Energy bounds for the spin-½ Heisenberg chain with nickel-mean bonds

An infinite chain has spins Sₙ of length ½ (ħ = 1). A bond of type A adds −0.5 Sₙ·Sₙ₊₁ to H, and one of type B adds Sₙ·Sₙ₊₁. The letters are those of the infinite word that A → ABBB, B → A generates. Bound the ground-state energy per site, e.

Bounds are rounded outwards (lower ones down, upper ones up). Gaps come from the printed bounds.

The word begins ABBBAAAABBBABBBABBBABBBA. The letter counts transform by [[1, 1], [3, 0]], with leading eigenvalue (1 + √13)/2, so A and B have frequencies (−1 + √13)/6 and (7 − √13)/6. Counting longer words in the substituted ones gives theirs likewise. Share each term equally among the windows of three spins that hold it. H is the sum of the windows' operators, so e is at least the mean of their lowest levels.

bonds | frequency | operator | lowest level
AA | (−5 + 2√13)/9 | −0.25 S₁·S₂ − 0.25 S₂·S₃ | −0.125
AB | (7 − √13)/18 | −0.25 S₁·S₂ + 0.5 S₂·S₃ | −(1 + 2√7)/16 ≈ −0.3932
BA | (7 − √13)/18 | 0.5 S₁·S₂ − 0.25 S₂·S₃ | −(1 + 2√7)/16 ≈ −0.3932
BB | (7 − √13)/9 | 0.5 S₁·S₂ + 0.5 S₂·S₃ | −0.5

So e ≥ −0.3676.

On four spins equal shares give −0.3633. Shares may depend on the word, if they still add up along the chain. These optimized and rounded ones do better:

bonds | frequency | operator | lowest level
AAA | (−10 + 4√13)/27 | −0.05 S₁·S₂ − 0.4 S₂·S₃ − 0.05 S₃·S₄ | −0.125
AAB | (−5 + 2√13)/27 | −0.05 S₁·S₂ − 0.2 S₂·S₃ + 0.05 S₃·S₄ | −0.0881
ABB | (7 − √13)/18 | −0.25 S₁·S₂ + 0.65 S₂·S₃ + 0.3 S₃·S₄ | −0.5484
BAA | (−5 + 2√13)/27 | 0.05 S₁·S₂ − 0.2 S₂·S₃ − 0.05 S₃·S₄ | −0.0881
BAB | (31 − 7√13)/54 | 0.05 S₁·S₂ + 0.05 S₃·S₄ | −0.075
BBA | (7 − √13)/18 | 0.3 S₁·S₂ + 0.65 S₂·S₃ − 0.25 S₃·S₄ | −0.5484
BBB | (7 − √13)/18 | 0.3 S₁·S₂ + 0.4 S₂·S₃ + 0.3 S₃·S₄ | −(5 + 2√7)/20 ≈ −0.5146

So e ≥ −0.3468.

On five spins equal shares give −0.3537. These optimized and rounded ones do better:

bonds | frequency | operator | lowest level
AAAA | (−5 + 2√13)/27 | −0.2 S₂·S₃ − 0.3 S₃·S₄ | −0.125
AAAB | (−5 + 2√13)/27 | 0 | 0
AABB | (−5 + 2√13)/27 | −0.2 S₁·S₂ − 0.3 S₂·S₃ + 0.3 S₃·S₄ + 0.1 S₄·S₅ | −0.3232
ABBB | (7 − √13)/18 | −0.2 S₁·S₂ + 0.5 S₂·S₃ + 0.4 S₃·S₄ + 0.2 S₄·S₅ | −0.5959
BAAA | (−5 + 2√13)/27 | −0.1 S₃·S₄ | −0.025
BABB | (31 − 7√13)/54 | 0.3 S₃·S₄ + 0.1 S₄·S₅ | −(2 + √7)/20 ≈ −0.2323
BBAA | (−5 + 2√13)/27 | 0.1 S₁·S₂ + 0.3 S₂·S₃ − 0.3 S₃·S₄ − 0.2 S₄·S₅ | −0.3232
BBAB | (31 − 7√13)/54 | 0.1 S₁·S₂ + 0.3 S₂·S₃ − 0.1 S₃·S₄ | −0.2416
BBBA | (7 − √13)/18 | 0.2 S₁·S₂ + 0.4 S₂·S₃ + 0.5 S₃·S₄ − 0.2 S₄·S₅ | −0.5959

So e ≥ −0.3406.

From above, cut the chain into blocks in symmetrized ground states, so that cut bonds average to zero. For example, open blocks have ground energies −0.125 for A, −0.750 for B, −0.375 for AAA, −0.908 for AAB, −1.094 for ABB, −1.521 for BAB and −1.616 for BBB. Optimized cuts give e ≤ −0.293 for blocks of up to 2 spins, −0.325 for 4, −0.325 for 6, −0.3295 for 8, −0.3302 for 10, −0.3313 for 12 and −0.3320 for 14. With up to six, the main blocks are BBB (75% of the spins) and AA (25%). After 8 substitutions A and B become blocks of 1159 and 508 spins that tile the chain with the frequencies of A and B. On them, matrix-product states of bond dimension 16 have energies of at most −385.88 and −170.89, so the mean energy over the mean length gives e ≤ −0.33419.

In the optimized lower bounds below, each window may pass to the next any operator on their common spins, which can beat the shares printed above. A gap is the distance to −0.33419, as a fraction of |e| ≈ 0.33419.

spins | words | equal shares | gap | optimized | gap | time
3 | 4 | −0.3676 | 10% | −0.3676 | 10% | 0.07 s
4 | 7 | −0.3633 | 8.7% | −0.3439 | 2.9% | 0.1 s
5 | 9 | −0.3537 | 5.8% | −0.3383 | 1.2% | 0.3 s
6 | 10 | −0.352 | 5.3% | −0.3368 | 0.78% | 0.5 s
7 | 11 | −0.348 | 4.1% | −0.33611 | 0.57% | 0.8 s
8 | 13 | −0.3464 | 3.7% | −0.3357 | 0.45% | 5 s

Hence −0.3357 ≤ e ≤ −0.33419. The lower bound comes from the optimized windows of eight spins in this table, by a separate certificate that is not printed.